Is Seidl's plan optimal for four electrons with a softened Coulomb repulsion?

On a continuous line, the unit cells from x = 0 to 8 have constant densities ρ = A 0.2, B 0.2, C 0.3, D 0.5, E 0.8, F 0.6, G 0.6, H 0.8. Pairs at distance d repel with w = 1/√(d² + 2.25). V is the least mean repulsion of any plan, a joint distribution of the 4 positions with density ρ.

Bounds on V are rounded outwards (lower ones down, upper ones up), and percentages come from the printed numbers. Numbers after “at least” are rounded down, and those after “within” up, as is the constant κ.

With ∫xρ = 19.7 and ∫x²ρ ≈ 113.533, the mean d² of a pair is at most (2/3)(113.533 − 388.09/4) ≈ 11.01, which would need a fixed centre of mass. As w is falling and convex in d², V ≥ 1.647.

The running totals of ρ are 0.2, 0.4, 0.7, 1.2, 2, 2.6, 3.2, 4. Seidl's plan puts particles where they reach t, t + 1, t + 2 and t + 3, for t uniform in (0, 1), moving linearly through
t | positions | repulsion, at the unrounded positions
0 | 0, 3.6, 5, 6.67 | 1.821
0.2 | 1, 4, 5.33, 7 | 1.920
0.4 | 2, 4.25, 5.67, 7.25 | 2.047
0.6 | 2.67, 4.5, 6, 7.5 | 2.134
0.7 | 3, 4.63, 6.17, 7.63 | 2.184
1 | 3.6, 5, 6.67, 8 | 2.238
Integrating over t gives V ≤ 2.06666. The plan would be optimal if w were convex in d, but w is concave below d ≈ 1.06. The tangent at d = 1.91 stays under w down to 0, and using it on that stretch makes w convex and gives V ≥ 2.05468. The two differ because neighbours come within 1.34.

A plan on cell centres becomes a continuous one, with the same distances, when all particles slide together across their cells. This one gives V ≤ 2.109:
probability | cells | d | repulsion, rounded
0.2 | ADFG | 3, 5, 6, 2, 3, 1 | 0.298 + 0.192 + 0.162 + 0.400 + 0.298 + 0.555 = 1.905
0.2 | BEFH | 3, 4, 6, 1, 3, 2 | 0.298 + 0.234 + 0.162 + 0.555 + 0.298 + 0.400 = 1.947
0.2 | CEFH | 2, 3, 5, 1, 3, 2 | 0.400 + 0.298 + 0.192 + 0.555 + 0.298 + 0.400 = 2.143
0.1 | CEGH | 2, 4, 5, 2, 3, 1 | 0.400 + 0.234 + 0.192 + 0.400 + 0.298 + 0.555 = 2.079
0.3 | DEGH | 1, 3, 4, 2, 3, 1 | 0.555 + 0.298 + 0.234 + 0.400 + 0.298 + 0.555 = 2.340

For a lower bound, take any plan and round each coordinate up or down at random, independently and without bias, to a mesh of spacing h. That adds a variance of h²/6 on average, so if w″ ≤ κ the repulsion rises by at most κh²/6 for each pair, or κh² in all. Here w″ peaks at d² = 3.375, and κ = 0.06 suffices. Whatever the plan, each cell's weight goes equally to its ends, giving node occupations m. So for any potential u on the nodes, the rounded plan costs at least the mesh bound, Σmu + min(repulsion − Σu), minimized over all their configurations. For h = 1, with an optimal u rounded:
x = 0, 1, 2, 3, 4, 5, 6, 7, 8: m = 0.1, 0.2, 0.25, 0.4, 0.65, 0.7, 0.6, 0.7, 0.4; u = 0, 0.129, 0.324, 0.58, 0.836, 0.9, 0.836, 0.772, 0.517
Rounded down, Σmu is 2.761 and the minimum is −0.6906, with particles at 3, 4, 6 and 8.

Finer meshes, with upper bounds from sliding plans across cells of side h (the best of which stands for V in gap/V), give
h | nodes | mesh bound | κh², rounded up | V ≥ | V ≤ | gap/V | time
1 | 9 | 2.070 | 0.060 | 2.010 | 2.109 | 4.8% | 0.02 s
1/2 | 17 | 2.0675 | 0.0150 | 2.0525 | 2.0757 | 1.1% | 0.02 s
1/4 | 33 | 2.0669 | 0.0038 | 2.0631 | 2.0693 | 0.30% | 0.07 s
1/8 | 65 | 2.06674 | 0.00094 | 2.06580 | 2.06726 | 0.071% | 0.4 s
1/16 | 129 | 2.06666 | 0.00024 | 2.06642 | 2.06682 | 0.019% | 6 s

The best of these bounds are 2.06642 ≤ V ≤ 2.06666, so Seidl's plan is within 0.012%, but not proved optimal. Changing the range in w = 1/√(d² + s), and taking the better of the mesh h = 1/8 and the bounds from Seidl's plan:
s | V ≥ | V ≤ | Seidl's plan | which is
0.25 | 2.5387 | 2.5388 | 2.5388 | optimal, as the tangent at d = 0.64 leaves w unchanged at all its distances
1 | 2.3164 | 2.3165 | 2.3165 | optimal, as the tangent at d = 1.28 leaves w unchanged at all its distances
6.25 | 1.6384 | 1.6391 | 1.6430 | too high by at least 0.23%
20.25 | 1.11621 | 1.11638 | 1.12237 | too high by at least 0.53%